A Delsarte–Yudin test of the mirrors of the reflection group G(3, 3, 6) as a ground state of 1/r on ℂP⁵

N = 45 pure states of a system with 6 levels act as classical particles. Unit vectors x and y have the distance r = √(1 − |⟨x,y⟩|²). The energy E sums 1/r over all 990 pairs, and E₀ is its minimum. The candidate is the states (|i⟩ − ω|j⟩)/√2 with i < j and ω³ = 1.

Bounds are rounded outwards (lower ones down, upper ones up). Unlike other decimals, differences from a bound (also as percentages) use its printed value.

On the same two levels, the other phases give |1 + ω|²/4 = 1/4, 1/4. The 24 states that share one level give 1/4, and the rest are orthogonal.

With t = |⟨x,y⟩|², a pair has f(t) = 1/(1 − t)^(1/2). The zonal polynomials of ℂP⁵ are P₁ = (6t − 1)/5, P₂ = (28t² − 14t + 1)/15, P₃ = (120t³ − 108t² + 24t − 1)/35, … Decimals are calculated from unrounded values, and then rounded.
t | partners n | f | P₁ | P₂ | P₃
0 | 18 | 1 | −1/5 | 1/15 | −1/35
1/4 | 26 | 1.1547 | 1/10 | −1/20 | 1/280
So E/N = ½ Σ n f = 24.0111. The candidate's structure factors S_k = 1 + Σ n P_k are S₁ = 0, S₂ = 9/10, S₃ = 81/140, so it's a 1-design. Any configuration's S_k are sums of squares, and for h = Σ c_k P_k,
2E/N = 45c₀ − h(1) + Σ n (f − h) + Σ_(k≥1) c_k S_k.
A bound needs h ≤ f and c₁, c₂, … ≥ 0.

Interpolating f at its own 0, 1/4, 1/4 gives Newton coefficients 1, 0.618802, 0.603993, and h = 1.10673 + 0.6415 P₁ + 0.323568 P₂. It proves E₀/N ≥ 23.865, and misses the candidate by (c₂S₂)/2 ≈ 0.146.

In an ideal 2-design, the 44 partners would have Σt = 13/2, Σt² = 8/7. Radau quadrature puts them at 0 and the root of 91t − 16, with weights 7.03, 36.97. The divided differences of f at 0, 16/91, 16/91 are
order 0: 1, 1.10151, 1.10151
order 1: 0.577361, 0.668252
order 2: 0.516939
Newton's products expand as
t = 1/6 + (5/6) P₁
t(t − 16/91) = 5/273 + (295/1092) P₁ + (15/28) P₂
So h = 1.10569 + 0.620784 P₁ + 0.276932 P₂. The slack f − h = t(t − 16/91)² f⁽³⁾(ξ)/6 is nonnegative, like every derivative of f. Hence E₀/N ≥ (45c₀ − h(1))/2 ≈ (45 × 1.10569 − 2.00341)/2, and
23.876 ≤ E₀/N ≤ 24.012.

These bounds differ by 0.136, which is 31% of the 0.433 saved over random positions. Of the slack, 7.5% comes from t = 1/4 and 92.5% from S₂. The candidate is not a ground state: numerical descent reaches a verified E/N ≤ 23.881, which is below the candidate's E/N by 0.130, or 96% of the gap. So 23.876 ≤ E₀/N ≤ 23.881.

Lower degrees give 23.83 (degree 1, contacts at 0.148).